The order of the low levels of LiH₄⁵⁺ (fan of three triangles, R = 1.5 bohr)

Two electrons move in the continuum around fixed nuclei: H(1), H(2), H(3) and H(4) follow each other at steps of 60° on a circle of radius R about Li, where R = 1.5. In atomic units Ĥ = h₁ + h₂ + 1/r₁₂, with h = −∇²/2 − 3/r_Li − 1/r_H(1) − 1/r_H(2) − 1/r_H(3) − 1/r_H(4). Energies omit the nuclear repulsion, 3·1/1.5 + 4·3/1.5 + 2·1/2.598 + 1/3 ≈ 11.103. The point group is C2v, with Li at (0, 0, −0.37), H(1) at (0, 1.50, −0.37) and H(2) at (0, 0.75, 0.93) and the others placed by symmetry. Levels are numbered 1¹A₁, 2¹A₁, … in each sector. How much of their order can be proved?

Bounds are rounded outwards (lower ones down, upper ones up). Gaps come from the printed numbers.

The states of h below −1.22 are counted by the eigenvalues above 1 of its Birman–Schwinger kernel. Expanding that in 1925 Sturmians, with a bound on the rest, shows that eigenvalue number 29 is at most 0.969, so there are only 28: 12×a₁ + 7×b₂ + 6×b₁ + 3×a₂. Gaussian orbitals |i⟩ approximate those, and b₁ + 3×a₁ + 2×b₂ more allow for correlation. Bounds on their residuals prove h ≥ Σ eᵢ|i⟩⟨i| − 1.22(1 − P), where P projects on all 34. These are the main ones used below, with their radius about the centre of charge, their mean inverse distance from each kind of centre (which shows where they sit) and their e:

orbital | √⟨r²⟩ | ⟨1/r_Li⟩ | ⟨1/r_H(1)⟩ | ⟨1/r_H(2)⟩ | e
1a₁ | 0.669 | 2.98 | 0.67 | 0.69 | −7.188
2a₁ | 1.29 | 0.97 | 0.57 | 1.08 | −4.125
1b₂ | 1.40 | 0.87 | 0.84 | 0.74 | −4.002
1b₁ | 1.39 | 0.92 | 0.56 | 0.62 | −3.341
3a₁ | 1.7 | 0.87 | 0.83 | 0.53 | −3.322
2b₂ | 1.8 | 0.64 | 0.61 | 0.87 | −2.724
4a₁ | 1.9 | 0.71 | 0.61 | 0.57 | −2.594
1a₂ | 2.0 | 0.57 | 0.54 | 0.52 | −2.269
5a₁ | 2.0 | 0.68 | 0.47 | 0.60 | −2.266

Without repulsion a configuration has its bare energy, the sum of its e. A state with an electron outside P is only known to lie above −7.188 − 1.22 = −8.408, a ceiling on every bound from these orbitals. Bazley's projection restores part of the repulsion: by Cauchy–Schwarz, 1/r₁₂ is at least the operator that is (Q r₁₂ Q)⁻¹ on a set Q of configurations and 0 elsewhere, so that replacement lowers every level. Here Q holds all 1156 products, and the true Ĥ in the same space gives upper bounds (51 s). Each gap is relative to the level's distance below the one-electron ion at −7.186.

level | leading configuration (uncertified) | its bare energy | lower | upper | gap
1¹A₁ | (1a₁)² 96% | −7.188 − 7.188 = −14.376 | −12.814 | −12.660 | 2.8%
1³A₁ | 1a₁ 2a₁ 98% | −7.188 − 4.125 = −11.313 | −10.605 | −10.583 | 0.65%
2¹A₁ | 1a₁ 2a₁ 94% | −7.188 − 4.125 = −11.313 | −10.470 | −10.396 | 2.3%
1³B₂ | 1a₁ 1b₂ 98% | −7.188 − 4.002 = −11.190 | −10.466 | −10.444 | 0.68%
1¹B₂ | 1a₁ 1b₂ 96% | −7.188 − 4.002 = −11.190 | −10.388 | −10.341 | 1.5%
2³A₁ | 1a₁ 3a₁ 98% | −7.188 − 3.322 = −10.510 | −9.849 | −9.828 | 0.79%
1³B₁ | 1a₁ 1b₁ 97% | −7.188 − 3.341 = −10.529 | −9.784 | −9.761 | 0.89%
3¹A₁ | 1a₁ 3a₁ 93% | −7.188 − 3.322 = −10.510 | −9.775 | −9.725 | 2.0%
1¹B₁ | 1a₁ 1b₁ 94% | −7.188 − 3.341 = −10.529 | −9.706 | −9.658 | 1.9%
2³B₂ | 1a₁ 2b₂ 98% | −7.188 − 2.724 = −9.912 | −9.331 | −9.305 | 1.2%
2¹B₂ | 1a₁ 2b₂ 97% | −7.188 − 2.724 = −9.912 | −9.321 | −9.290 | 1.5%
3³A₁ | 1a₁ 4a₁ 96% | −7.188 − 2.594 = −9.782 | −9.180 | −9.155 | 1.3%
4¹A₁ | 1a₁ 4a₁ 91% | −7.188 − 2.594 = −9.782 | −9.148 | −9.109 | 2.0%
1³A₂ | 1a₁ 1a₂ 97% | −7.188 − 2.269 = −9.457 | −8.944 | −8.912 | 1.9%
1¹A₂ | 1a₁ 1a₂ 96% | −7.188 − 2.269 = −9.457 | −8.941 | −8.906 | 2.0%
4³A₁ | 1a₁ 5a₁ 91% | −7.188 − 2.266 = −9.454 | −8.912 | −8.891 | 1.2%

The same calculation puts every other level at −8.879 or above, so exactly 8·1 + 8·3 = 32 states lie lower, counting each level's spin and spatial degeneracy. The proved order is 1¹A₁ < 1³A₁ < {2¹A₁, 1³B₂} < 1¹B₂ < 2³A₁ < {1³B₁, 3¹A₁} < 1¹B₁ < {2³B₂, 2¹B₂} < 3³A₁ < 4¹A₁ < {1³A₂, 1¹A₂, 4³A₁}, with overlapping enclosures in braces.

Separate Temple–Lehmann bounds with correlated Gaussians narrow 1¹A₁ to [−12.6725527, −12.6725352], 1³A₁ to [−10.585724, −10.585432] and 1³B₂ to [−10.447025, −10.446854].

Where one configuration makes up at least half of both a triplet and a singlet of the same symmetry, the best of these enclosures test Hund's rule. The means are those of the pure configuration in each spin:

configuration | levels | ⟨r₁₂⟩ | ⟨1/r₁₂⟩ | singlet − triplet | lower level
1a₁ 2a₁ | 1³A₁, 2¹A₁ | 1.53, 1.42 | 0.751, 0.961 | [0.115432, 0.189724] | triplet
1a₁ 1b₂ | 1³B₂, 1¹B₂ | 1.50, 1.37 | 0.771, 0.916 | [0.058854, 0.106025] | triplet
1a₁ 3a₁ | 2³A₁, 3¹A₁ | 1.64, 1.58 | 0.704, 0.845 | [0.053, 0.124] | triplet
1a₁ 1b₁ | 1³B₁, 1¹B₁ | 1.47, 1.34 | 0.805, 0.965 | [0.055, 0.126] | triplet
1a₁ 2b₂ | 2³B₂, 2¹B₂ | 1.84, 1.82 | 0.622, 0.649 | [−0.016, 0.041] | undecided
1a₁ 4a₁ | 3³A₁, 4¹A₁ | 1.81, 1.78 | 0.652, 0.718 | [0.007, 0.071] | triplet
1a₁ 1a₂ | 1³A₂, 1¹A₂ | 2.03, 2.02 | 0.566, 0.578 | [−0.029, 0.038] | undecided